Replacing the long-range repulsion in a 12-dot piece of the triangular lattice by a short-range lower bound

The dots, with one orbital each, lie on a triangular grid:

 1   2
   3   4   5       6
         7   8   9  10
          11      12

The 18 nearest-neighbour bonds are 1–2–3–4–5, 7–8–9–10, 1–3, 2–4, 4–7, 5–7, 5–8, 6–9, 6–10, 7–11, 8–11, 9–12 and 10–12. The Hamiltonian is H = −t Σ hᵢⱼ + U Σ nᵢ↑nᵢ↓ + Σ Vᵢⱼnᵢnⱼ, where hᵢⱼ = Σσ (c†ᵢσ cⱼσ + h.c.) hops along a bond. Here t = 1 and U = 8, so energies are in units of t. The last sum has each pair of dots once. At r spacings apart, Vᵢⱼ is 2/r rounded to 0.01.

E₀ is the lowest energy of this finite extended Hubbard model with three electrons. How much of the repulsion can a short-range model keep, while staying below it as an operator?

Bounds are rounded outwards (lower ones down, upper ones up), and the uniform repulsion W is rounded down. Errors come from the printed numbers.

Up to one-body terms the repulsion is ½Σᵢⱼ Vᵢⱼnᵢnⱼ, with Vᵢᵢ = U. Some of its rows are:
dot 1: 8.00, 2.00, 2.00, 1.15, 0.76, 0.44, 0.76, 0.58, 0.46, 0.38, 0.55, 0.38
dot 2: 2.00, 8.00, 2.00, 2.00, 1.15, 0.55, 1.00, 0.76, 0.58, 0.46, 0.67, 0.46
dot 3: 2.00, 2.00, 8.00, 2.00, 1.00, 0.50, 1.15, 0.76, 0.55, 0.44, 0.76, 0.46
dot 4: 1.15, 2.00, 2.00, 8.00, 2.00, 0.67, 2.00, 1.15, 0.76, 0.55, 1.00, 0.58
dot 5: 0.76, 1.15, 1.00, 2.00, 8.00, 1.00, 2.00, 2.00, 1.15, 0.76, 1.15, 0.76
dot 6: 0.44, 0.55, 0.50, 0.67, 1.00, 8.00, 0.76, 1.15, 2.00, 2.00, 0.76, 1.15

Put xᵢ = nᵢ − ρᵢ, with ρ = (0.23, 0.3, 0.3, 0.25, 0.21, 0.18, 0.31, 0.24, 0.29, 0.34, 0.15, 0.2) rounded from the density of H's numerical ground state and adjusted so that Σxᵢ = 0; all eigenvalues below are on such neutral vectors. If V − W is positive semidefinite on them, dropping ½x·(V − W)x can only lower the energy. This is Onsager's argument, and it leaves the repulsion W and a one-body potential. The simpler model's ground state, tried in the full H, also gives an upper bound. A uniform on-site W can be as large as V's least eigenvalue, 5.208, whose charge pattern is (0.17, −0.20, −0.21, 0.50, −0.32, 0.14, −0.26, 0.51, −0.40, 0.03, −0.09, 0.12). With W = 5.2, the dropped term's mean in H's numerical ground state is spread over V's eigenvectors as follows.

eigenvalue v | ⟨x²⟩ along it | ½(v − 5.2)⟨x²⟩
5.208 | 0.2521 | 0.001
5.389 | 0.2438 | 0.023
5.638 | 0.2375 | 0.052
5.660 | 0.2754 | 0.063
5.998 | 0.2836 | 0.113
6.084 | 0.2529 | 0.112
6.487 | 0.2245 | 0.144
6.803 | 0.1984 | 0.159
7.289 | 0.1790 | 0.187
9.425 | 0.0716 | 0.151
11.762 | 0.0317 | 0.104

A small semidefinite program then chooses, for each of three ranges, a W that is positive semidefinite on neutral vectors and makes that mean nearly least, and V − W ⪰ 0 is checked exactly after rounding. The longest-ranged W is not shown. The table has each entry where some W isn't 0.

dot or pair | V | W on-site | W up to one bond
1 | 8.00 | 5.42 | 6.98
2 | 8.00 | 5.84 | 6.67
3 | 8.00 | 5.87 | 6.43
4 | 8.00 | 4.60 | 6.39
5 | 8.00 | 5.46 | 6.03
6 | 8.00 | 5.23 | 6.74
7 | 8.00 | 5.47 | 6.64
8 | 8.00 | 4.95 | 6.29
9 | 8.00 | 5.38 | 6.28
10 | 8.00 | 5.87 | 6.94
11 | 8.00 | 5.58 | 6.82
12 | 8.00 | 5.26 | 6.51
1–2 | 2.00 | 0 | 0.95
1–3 | 2.00 | 0 | 0.83
2–3 | 2.00 | 0 | 0.69
2–4 | 2.00 | 0 | 0.64
3–4 | 2.00 | 0 | 0.54
4–5 | 2.00 | 0 | 0.55
4–7 | 2.00 | 0 | 0.69
5–7 | 2.00 | 0 | 0.59
5–8 | 2.00 | 0 | 0.39
6–9 | 2.00 | 0 | 0.62
6–10 | 2.00 | 0 | 0.91
7–8 | 2.00 | 0 | 0.70
7–11 | 2.00 | 0 | 0.91
8–9 | 2.00 | 0 | 0.55
8–11 | 2.00 | 0 | 0.70
9–10 | 2.00 | 0 | 0.67
9–12 | 2.00 | 0 | 0.47
10–12 | 2.00 | 0 | 0.81

Each interacting model's energy is certified by Cholesky factorization in every spin sector, in about 0.05 s. The best determinant found gives −5.705, which is 0.151 above the last row's upper bound. Errors are measured from that bound, as shares of this correlation energy.

W | largest eigenvalue of V − W | dropped term's mean in H's state | Σ⟨nᵢ↑nᵢ↓⟩ in the simpler model | E₀ ≥ | E₀ ≤ | lower bound's error
none (Hartree) | 11.76 | 6.961 | 0.16 | −13.322 | −4.743 | 4944%
uniform on-site | 6.56 | 1.109 | 0.04 | −7.049 | −5.738 | 790%
on-site | 6.31 | 0.858 | 0.04 | −6.811 | −5.725 | 632%
up to one bond | 3.34 | 0.222 | 0.02 | −6.089 | −5.845 | 154%
up to two bonds | 1.54 | 0.108 | 0.02 | −5.968 | −5.854 | 74%
all of V | 0.00 | 0.000 | 0.02 | −5.857 | −5.856 | –

Cutting V off in the fluctuations x, while keeping the one-body potential, isn't safe. Taking U alone or U and the bonds' Vᵢⱼ as W leaves least eigenvalues of −2.79 and −3.32 in V − W, and gives energies of about −3.862 and −5.686, both above E₀.